Bounds from concavity in the Hubbard model on a chain with triangles, pentagons and three sites per cell at n = 1

Spin-½ electrons move on an infinite one-dimensional lattice with sites A, B and C in each cell. Each cell's bonds, with the far end's cell offset in brackets, are of five types:
  α: A–B
  β: B–C
  γ: A–C(1)
  δ: B–C(1)
  ζ: C–A(1)
Coordination numbers are 3 for A and B, and 4 for C.

  H = −Σ_bonds t T_ij + Σ_sites U d_i,

with T_ij = Σ_σ (c†_iσ c_jσ + h.c.), n_i = n_i↑ + n_i↓ and d_i = n_i↑ n_i↓. Here t = 1 and U = 8. There is n = 1 electron per site, and e is the ground-state energy per site. What do energy bounds at other values of U prove about w = ⟨∂H/∂U⟩ per site, in any ground state at U = 8?

Bounds on e and w are rounded outwards (lower ones down, upper ones up). Gaps come from the printed numbers.

Here w = (1/3)⟨d_i on A⟩ + (1/3)⟨d_i on B⟩ + (1/3)⟨d_i on C⟩, averaged over equivalent terms. The ground state at U = 8 is a trial state at any other U, so e(U) ≤ e(8) + (U − 8)w. A lower bound at a larger U therefore limits w from below, and one at a smaller U from above.

Lower bounds come from Anderson's argument. In a symmetry-averaged state equivalent terms have equal means, so one cell of H − μ Σ n_i has the same mean as any cluster operator h with the same total coefficient for each type of term. That mean is at least the lowest level of h over all particle numbers, or the sum of these if several clusters share h. The coefficients are optimized on the sites A0 B0 C0 C1 (I) and C0 A1 B1 C2 (II), and then on A0 B0 C0 A1 B1 C1 C2, there with T_ij and S_i·S_j allowed on further pairs (S_i the spin at i), in 2 s a point. Sites are named by position, so B1 is site B of cell 1. Upper bounds are from matrix-product states of bond dimension up to 56. The gap between the two is given relative to the energy that the upper bound gains over uncorrelated sites, filled at random so as to minimize just the on-site terms. These have energy 0.

At U = 8, with sites numbered from 1 as listed, the coefficients on four sites, at μ = 3.85, round to
  h on I = −0.5 T_12 − T_23 − 0.17 T_14 − 0.83 T_24 − 0.01 d_1 + 8.01 d_2 + 2.38 d_3 + 1.63 d_4 − 0.04 n_1 − 3.81 n_2 − 0.94 n_3 − 0.98 n_4.
  h on II = −0.5 T_23 − 0.83 T_24 − 0.17 T_34 − T_12 + 8.01 d_2 − 0.01 d_3 + 2.37 d_1 + 1.62 d_4 − 3.81 n_2 − 0.04 n_3 − 0.95 n_1 − 0.98 n_4.
With 0, 1, 2, … electrons the lowest levels are about 0.00, −4.37, −6.13, −6.853, −6.856, −6.852, −6.20, −4.25, 0.47 on I; 0.00, −4.37, −6.14, −6.863, −6.867, −6.864, −6.23, −4.29, 0.43 on II. The proved minima give e ≥ [−6.8561 − 6.8669 + 3.85 × 3]/3 ≥ −0.725. A separate certificate, not shown, has less rounded coefficients, and its own minima over all particle numbers give −0.723.

At U = 16, the coefficients on four sites, at μ = 7.8, round to
  h on I = −0.5 T_12 − T_23 − 0.16 T_14 − 0.84 T_24 − 0.01 d_1 + 16.01 d_2 + 4.53 d_3 + 3.47 d_4 − 0.01 n_1 − 7.79 n_2 − 2 n_3 − 1.9 n_4.
  h on II = −0.5 T_23 − 0.84 T_24 − 0.16 T_34 − T_12 + 16.01 d_2 − 0.01 d_3 + 4.53 d_1 + 3.47 d_4 − 7.79 n_2 − 0.01 n_3 − 2 n_1 − 1.9 n_4.
The levels are about 0.00, −8.10, −10.54, −12.268, −12.270, −12.270, −10.72, −7.92, 0.60 on I; 0.00, −8.10, −10.54, −12.268, −12.270, −12.270, −10.72, −7.92, 0.60 on II. The proved minima give e ≥ [−12.2701 − 12.2701 + 7.8 × 3]/3 ≥ −0.381. A separate certificate with less rounded coefficients gives −0.379.

The table's other lower bounds, including all those on 7 sites, come from separate certificates that are not shown. Unless stated otherwise, what follows uses the better lower bound in each row.
U | lower bound, 4 sites | lower bound, 7 sites | upper bound | gap
0 | −1.933 | −1.782 | – | –
2 | −1.494 | −1.335 | – | –
4 | −1.154 | −0.985 | −0.778 | 27%
6 | −0.903 | −0.733 | – | –
8 | −0.723 | −0.570 | −0.425 | 34%
12 | −0.502 | −0.390 | – | –
16 | −0.379 | −0.295 | −0.218 | 35%
24 | −0.254 | −0.198 | – | –
32 | −0.190 | −0.149 | – | –

The chords from U = 8 are:
  to 0: w ≤ (−0.425 + 1.782)/8 ≤ 0.170
  to 2: w ≤ (−0.425 + 1.335)/6 ≤ 0.152
  to 4: w ≤ (−0.425 + 0.985)/4 ≤ 0.140
  to 6: w ≤ (−0.425 + 0.733)/2 ≤ 0.154
  to 12: w ≥ (−0.390 + 0.425)/4 ≥ 0.008
  to 16: w ≥ (−0.295 + 0.425)/8 ≥ 0.016
  to 24: w ≥ (−0.198 + 0.425)/16 ≥ 0.014
  to 32: w ≥ (−0.149 + 0.425)/24 ≥ 0.011
So 0.016 ≤ w ≤ 0.140, from U = 16 and 4. The trial state has 0.050 (uncertified). With four sites the range is 0.010 to 0.179. The short chord to 12 is not the best, and over so small a step the gap 0.145 amounts to 0.036 in w.

At U = 4 the best chords go to 8 and 0: w ≥ (−0.570 + 0.778)/4 ≥ 0.052 and w ≤ (−0.778 + 1.782)/4 ≤ 0.251, against 0.141 in the trial state.
At U = 16 the best chords go to 32 and 12: w ≥ (−0.149 + 0.218)/16 ≥ 0.004 and w ≤ (−0.218 + 0.390)/4 ≤ 0.043, against 0.013 in the trial state.
Thus w falls by at least 0.009 from U = 4 to 16. Concavity also fills in the table: e(10) is at least the average of −0.570 and −0.390, so at least −0.480, and at most −0.425 + 2 × (0.140) ≤ −0.145.